Three proposed lower bounds for masses 2, 1 and ∞ and charges −1, −1 and 5

In the 3D continuum (ħ = 1), three particles with masses 2, 1 and ∞ and charges −1, −1 and 5 have
H = p₁²/4 + p₂²/2 + 1/r₁₂ − 5/r₁₃ − 5/r₂₃.
E is the bottom of the spectrum, with particle 3 fixed.
Test these claims.
(a) 1/r₁₂ ≥ 1/(r₁₃ + r₂₃) ≥ (1/r₁₃ + 1/r₂₃)/4 lowers both attractions by 1/4, so E ≥ −2·(19/4)²/2 − (19/4)²/2.
(b) In exp(−10r₁₃ − 5r₂₃), H has a mean of −33.4259 and a variance of 12.37. Free particles have energy 0, so by Temple's inequality E ≥ −33.4259 − 12.37/33.4259.
(c) Particle 1 has at least −25, and screens particle 2's attraction from 5 to 4, so E ≥ −25 − 1·4²/2.

Final and intermediate bounds are rounded outwards (lower ones down, upper ones up) unless marked otherwise, with their coefficients rounded in the safe direction and a claim's variance up. The gap comes from the printed bounds.

1. A trial state. Any state's mean energy bounds E from above. Put r₁₂ = x + y, r₁₃ = x + z, r₂₃ = y + z, with volume r₁₂r₁₃r₂₃ dx dy dz. For the weight exp(−αx − βy − γz), let Π = αβγ. In units of 1/Π³, the overlap (the integral of 1) is 2(α + β + γ)(αβ + αγ + βγ) − 4Π, and the integral of 1/r₁₂ is 2α²β² + (α + β + γ)Π. By parts, ψ = e^(−F) has ⟨p²⟩ = ⟨∇²F⟩/2. Take ψ = exp(−9r₁₃/2 − 2r₂₃).
ψ² has (α, β, γ) = (9, 4, 13), Π = 468 and overlap 2·26·205 − 4·468 = 8788. 1/r₁₂ gives 2·36² + 12168 = 14760, 1/r₁₃ gives 2·117² + 12168 = 39546 and 1/r₂₃ gives 2·52² + 12168 = 17576.
Then p₁² gives (9/2)·39546 = 177957 and p₂² gives 2·17576 = 35152. The kinetic energy is (1/4)·177957 + (1/2)·35152 = 248261/4 and the net attraction is −14760 + 5·39546 + 5·17576 = 270850.
Multiplying the exponents by λ gives ⟨H⟩ ≤ 7.0625λ² − 30.8204λ. At λ ≈ 2.182, E ≤ −30.8204²/(4·7.0625) ≤ −33.624.

2. A bound that holds. Without 1/r₁₂ the ground state is exp(−10r₁₃ − 5r₂₃), at −25 − 25/2 = −75/2, and the next level is 75/8 higher. The bare ground state has ⟨r₁₂⟩ = 3/20 + 3/10 − (3·10² + 7·10·5 + 3·5²)/(2·15³) = 37/108, so by Cauchy–Schwarz 1/r₁₂ is at least 1/(37/108) times its projector. That lifts this one state and leaves the next level where it is.
E ≥ −75/2 + min(1/(37/108), 75/8) = −2559/74 ≥ −34.582.

3. The claims.
(a) comes to about −33.844, which the bounds here don't decide. The argument fails. The second inequality is reversed: at the radii 1/10 and 3/5 its sides are 1.43 and 2.92.
(b) comes to about −33.796, which the bounds here don't decide. The argument fails. Temple needs the rest of the spectrum to lie above 0, but a continuum already starts at −25.
(c) comes to −33, and is false: the trial state lies at least 0.624 below it. By Newton's theorem 1/r₂₃ is the most that a spherical cloud can repel, so this is an upper bound.

Result: −34.582 ≤ E ≤ −33.624. The gap is 2.8% of the trial state's total binding, 33.624.